18 spin-polarized electrons on Haldane's sphere at 2l = 28 with V₁, V₃ and V₅ repulsion

N = 18 spin-polarized electrons share the 29 orbitals of one Landau level on a sphere, a finite shell with l = 14. That is one flux quantum above the value 2l = (3/2) N of the conjugate Laughlin ν = 2/3 state. With n_m the number of pairs of angular momentum 2l − m (m odd), and Haldane's pseudopotentials V_m as coefficients,
H = n₁ + 0.4 n₃ + 0.1 n₅.
Bound the ground-state energy E.

Bounds are rounded outwards (lower ones down, upper ones up), and the certificate's constant down. Gaps come from the printed numbers, and the shares of the excess are rounded to sum to 100%.

The 14 numbers n_m ≥ 0 sum to 153. Spread evenly over the pair states they give 30.19, the mean energy of all 3.5×10⁷ states. The occupations 11000011111111110000001111110 of the L_z orbitals give E ≤ 26.71. An unrestricted determinant (0.3 s) gives E ≤ 26.29. Gaps to the best upper bound are given as shares of the 3.90 gained below that mean.

Minimizing ⟨H⟩ over mean n_m, under conditions that every state obeys, bounds E from below. The rank-k density multipole has the square G_k = 18 + 2 Σ R_k(m) n_m ≥ 0, where the 6j symbol in R_k(m) = 29(−1)^m{14 14 28−m; 14 14 k} makes it a polynomial in x = (28 − m)(29 − m)/420 − 1: R₁ = x, R₂ = (420 x² + x − 140)/279. The eleven holes form h_m = n_m − (7/29) w_m ≥ 0 pairs in a channel of w_m states, so n₁ ≥ 385/29, n₃ ≥ 357/29, n₅ ≥ 329/29 and so on.
The G_k with k ≤ 1 leave the bound at the trivial 0.
With G₁ and G₂ alone, the minimum 7.75 has n₅ ≈ 77.54, n₇ ≈ 38.10 and n₂₇ ≈ 37.36, where R₂ ≈ −0.352, −0.486, 0.986 and G₁ = G₂ = 0. Dually, with rounded multipliers, every V_m ≥ 0.0833 + 0.3182 R₁ + 0.2367 R₂, and Σ R_k n_m ≥ −9, so E ≥ 153·0.0833 − 9·0.5549 ≥ 7.75.
With G₁, …, G₃ alone, the minimum 21.70 has n₃ ≈ 45.58, n₅ ≈ 34.72, n₁₅ ≈ 41.85 and n₁₇ ≈ 30.85, where R₃ ≈ −0.412, −0.401, 0.399, 0.227 and G₁ = G₂ = G₃ = 0. Dually, again with rounded multipliers, every V_m ≥ 0.2263 + 0.5915 R₁ + 0.5448 R₂ + 0.3004 R₃, so E ≥ 153·0.2263 − 9·1.4367 ≥ 21.69.
With G₁, …, G₄ alone, the minimum 23.54 has n₁ ≈ 20.17, n₅ ≈ 33.80, n₇ ≈ 42.16, n₁₇ ≈ 53.74 and n₂₇ ≈ 3.13, where R₄ ≈ −0.214, 0.031, 0.336, −0.426, 0.952 and G₁ = G₂ = G₃ = G₄ = 0.
With G₁, …, G₆ alone, the minimum 23.55 has n₁ ≈ 19.97, n₅ ≈ 35.83, n₇ ≈ 39.33, n₁₅ ≈ 5.94, n₁₇ ≈ 48.09 and n₂₇ ≈ 3.85, where R₆ ≈ −0.464, 0.204, −0.232, 0.261, −0.061, 0.900 and G₁ = G₂ = G₃ = G₄ = G₆ = 0.
Each row gives the bound, and the multipole that its minimum violates most, both from unrounded n_m.
conditions | E ≥ | gap | worst multipole | time
G_k, k ≤ 1 | 0.00 | 674% | G₂ = −131 | <1 ms
G_k, k ≤ 2 | 7.75 | 475% | G₃ = −129 | <1 ms
G_k, k ≤ 3 | 21.70 | 118% | G₄ = −72 | <1 ms
G_k, k ≤ 4 | 23.54 | 71% | G₇ = −59 | <1 ms
G_k, k ≤ 5 | 23.54 | 71% | G₇ = −59 | 1 ms
G_k, k ≤ 6 | 23.55 | 70% | G₇ = −61 | 1 ms
G_k, k ≤ 8 | 24.12 | 56% | G₁₁ = −32 | 2 ms
G_k, k ≤ 10 | 24.12 | 56% | G₁₁ = −32 | 3 ms
G_k, k ≤ 12 | 24.14 | 55% | G₁₇ = −16 | 5 ms
G_k, k ≤ 16 | 24.14 | 55% | G₁₇ = −16 | 7 ms
G_k, k ≤ 20 | 24.22 | 53% | G₂₆ = −5.5 | 6 ms
G_k, k ≤ 28 | 24.24 | 53% | all ≥ 0 | 10 ms
all G_k, holes | 24.34 | 50% | all ≥ 0 | 20 ms

A rounded certificate for the full linear program subtracts
0.2986 G₁ + 0.2855 G₂ + 0.1632 G₃ + 0.0318 G₄ + 0.0137 G₇ + 0.0047 G₁₄ + 0.0029 G₁₅ + 0.0016 G₁₆ + 0.0008 G₁₇ + 0.0145 h₉ + 0.0171 h₂₃ + 0.0427 h₂₅ + 0.0573 h₂₇
from H, leaving the constant −14.15486 and pair energies ≥ 0.25152. So E ≥ 153·0.25152 − 14.15486 ≥ 24.32. The best trial state's excess of 1.97 over that sits, by unrounded values, in G₃ (31%), G₂ (31%), G₁ (11%), G₄ (9%), G₇ (7%) and h₉ (4%), with the other 7% in smaller terms. The unrounded certificate, which isn't printed, proves the stronger 24.34.

For cubic O, O†O + OO† has no three-body part, so it constrains the n_m too. Its positivity for O = a†a†a† (T1: 37 blocks up to 5×5, 90 ms) gives 24.44 (gap 47%). Adding O = a†a†a (T2: 41 blocks up to 14×14, 0.2 s) gives 25.10 (gap 31%). In all, 25.10 ≤ E ≤ 26.29, with the lower bound from the run with T2, whose own certificate isn't printed.

The mean n_m for m ≤ 19 at each optimum, and the structure factor from all the unrounded n_m (uncertified):
m | x | spread evenly | linear program | + T1, T2 | best trial
1 | 0.80 | 20.73 | 15.32 | 14.08 | 16.09
3 | 0.55 | 19.22 | 14.49 | 22.38 | 20.45
5 | 0.31 | 17.71 | 32.23 | 20.78 | 20.13
7 | 0.10 | 16.20 | 16.32 | 16.82 | 16.75
9 | −0.10 | 14.70 | 9.41 | 13.25 | 14.06
11 | −0.27 | 13.19 | 10.07 | 12.37 | 12.36
13 | −0.43 | 11.68 | 10.39 | 11.42 | 11.54
15 | −0.57 | 10.17 | 10.17 | 11.30 | 10.86
17 | −0.69 | 8.67 | 12.64 | 9.35 | 9.62
19 | −0.79 | 7.16 | 12.62 | 8.07 | 7.83
G_k/18 for k = 1, …, 12, linear program: 0, 0, 0, 0, 1.98, 0.70, 0, 0.21, 0.18, 1.15, 0.95, 0.61.
+ T1, T2: 0.00, 0.02, 0.06, 0.25, 0.97, 0.87, 0.69, 0.63, 0.56, 0.47, 0.40, 0.34.
Best trial: 0.04, 0.12, 0.21, 0.32, 0.85, 0.67, 0.55, 0.55, 0.50, 0.47, 0.44, 0.40.

Adding ⟨H⟩ ≤ 26.29 and extremizing each quantity proves that every ground state has 13.27 ≤ ⟨n₁⟩ ≤ 19.08, 12.56 ≤ ⟨n₃⟩ ≤ 27.76, 1.41 ≤ ⟨G₅⟩ ≤ 26.88 and G₁ ≤ 4.05. As L(L + 1) = 210 G₁, its angular momentum is L ≤ 28, out of a possible 99.